Density-matrix conditions for a C₁₀H₁₀ hydrocarbon with one hexagon in the Hubbard model

The molecule is C₁₀H₁₀, with the SMILES C=CC=C1C=CC(=C)C=C1. Its 10 carbons, numbered in that order, have one π orbital each, and the 10 bonds are 1–2–…–8, 9–10, 4–10 and 7–9. The Hamiltonian is H = −t Σ hᵢⱼ + U Σ nᵢ↑nᵢ↓, where hᵢⱼ = Σσ (c†ᵢσ cⱼσ + h.c.) hops along a bond. Here t = 1 and U = 1, so energies are in units of t.

We bound E₀, the lowest energy of this finite lattice model with 10 π electrons and any spin, by minimizing ⟨H⟩ under conditions that every two-electron density matrix obeys. The dual solutions are verified in interval arithmetic.

Bounds are rounded outwards (lower ones down, upper ones up, after a tiny safety margin that can shift even round values). Gaps, gains and their percentages come from the printed numbers.

The Hückel levels are ±2.203, ±1.668, ±1.144, ±1 and ±0.238, so 10 free electrons close a shell below a gap of 0.476. The best determinant found gives E₀ ≤ −10.0055 and a Lanczos vector of spin 0 over 63,504 determinants gives E₀ ≤ −10.2203, a correlation energy of 0.2148.

Averaged over spin rotations and the symmetry (5↔10, 6↔9), the one- and two-electron density matrices have 1526 distinct entries, which fix ⟨H⟩ and are tied by ⟨Σnᵢ⟩ = 10 and ⟨c†c(Σnᵢ − 10)⟩ = 0. Condition D asks for ⟨A†A⟩ ≥ 0 for every combination A of products cc, which gives blocks of 55 singlet and 45 triplet pairs. Alone, it lets all 45 electron pairs take the ground state of two electrons with the one-body terms divided by 9. That energy is at least −0.4541 for a singlet and −0.4301 for a triplet, so E₀ ≥ 45×(−0.4541) = −20.4345. This puts 8.77 electrons in one orbital.

Q does the same for c†c†, and G for c†c less a constant, with 100 charge and 100 spin operators. T1 and T2 ask for ⟨A†A + AA†⟩ ≥ 0 with A made of ccc or of c†cc, in which three-electron terms cancel. Here their terms lie on at most two atoms or on one of the 12 connected triples. Symmetry splits the blocks further.

conditions | largest block | seconds | E₀ ≥ | gap/correlation energy
DQ | 39 | 1.9 | −10.808 | 274%
DG | 68 | 6.1 | −10.2745 | 25%
DQG | 68 | 6.9 | −10.2621 | 19%
DQG + T1 | 74 | 8.4 | −10.2531 | 15%
DQG + T2 terms within a bond | 68 | 7.2 | −10.2621 | 19%
DQG + T2 terms on any two atoms | 188 | 12 | −10.2487 | 13%
DQG + T1 + T2 | 230 | 21 | −10.2366 | 7.6%

The optima found violate the missing conditions by these lowest eigenvalues, for A with a unit vector of coefficients over distinct products of spin orbitals.

optimum | Q (singlet, triplet) | G (charge, spin) | T1 (spin ½, 3/2) | T2 (spin ½, 3/2)
D | −3.8, −3.8 | −10, −35 | −3.1, −2.3 | −18, −16
DQ | imposed | −0.21, −0.21 | −0.046, −0.017 | −0.22, −0.16
DG | −0.019, −0.0023 | imposed | −0.0057, ≥ 0 | −0.0084, −0.0031
DQG | imposed | imposed | −0.0021, ≥ 0 | −0.0035, −0.0027
DQG + T1 | imposed | imposed | imposed | −0.0024, −0.0024

A most violated T2 operator at the DQG optimum has 35%, 63% and 2% of its weight on one, two and three atoms. Of the 0.0255 that T1 and T2 gain together, T1 alone brings 35% and T2 within bonds 0%. Taking one block out of DQG lowers its unrounded bound by 0.132 for G's spin block, 0.027 for G's charge block, 0.008 for D's singlets and 0.008 for Q's singlets, and by under 0.001 for D's triplets or Q's triplets. Some of the uncertified optimal moments compare with the symmetry-averaged trial state's as follows.

moment | DQ | DQG | all five | trial state
⟨n₁↑n₁↓⟩ | 0.122 | 0.182 | 0.186 | 0.188
⟨n₂↑n₂↓⟩ | 0.122 | 0.208 | 0.211 | 0.212
⟨n₃↑n₃↓⟩ | 0.128 | 0.192 | 0.201 | 0.206
⟨n₄↑n₄↓⟩ | 0.128 | 0.209 | 0.218 | 0.223
⟨n₅↑n₅↓⟩ | 0.124 | 0.205 | 0.208 | 0.212
⟨h₁₂⟩ | 1.632 | 1.613 | 1.619 | 1.625
⟨h₂₃⟩ | 0.997 | 1.067 | 1.062 | 1.057
⟨h₃₄⟩ | 1.278 | 1.240 | 1.250 | 1.260
⟨h₄₅⟩ | 0.916 | 0.977 | 0.977 | 0.971
⟨h₅₆⟩ | 1.559 | 1.547 | 1.551 | 1.561
⟨S₁·S₂⟩ | −0.598 | −0.328 | −0.323 | −0.324
⟨S₂·S₃⟩ | −0.236 | −0.145 | −0.137 | −0.133
⟨S₃·S₄⟩ | −0.384 | −0.191 | −0.190 | −0.189
⟨S₄·S₅⟩ | −0.202 | −0.119 | −0.112 | −0.107
natural occupation 4 | 1.964 | 1.977 | 1.978 | 1.980
natural occupation 5 | 1.964 | 1.886 | 1.888 | 1.907
natural occupation 6 | 0.036 | 0.114 | 0.112 | 0.093
natural occupation 7 | 0.036 | 0.023 | 0.021 | 0.020

As U varies, the first three rungs give these lower bounds.

U | best determinant | trial spin | E₀ ≤ | DQ | DG | DQG | last gap/correlation energy
−4 | −24.651 | 0 | −25.726 | −180.001 | −26.245 | −26.147 | 39%
1 | −10.0055 | 0 | −10.2203 | −10.808 | −10.2745 | −10.2621 | 19%
2 | −7.703 | 0 | −8.352 | −9.771 | −8.553 | −8.514 | 25%
4 | −4.651 | 0 | −5.726 | −8.407 | −6.220 | −6.148 | 39%
8 | −2.453 | 0 | −3.263 | −6.791 | −3.878 | −3.817 | 68%
16 | −1.244 | 0 | −1.699 | −5.079 | −2.163 | −2.134 | 96%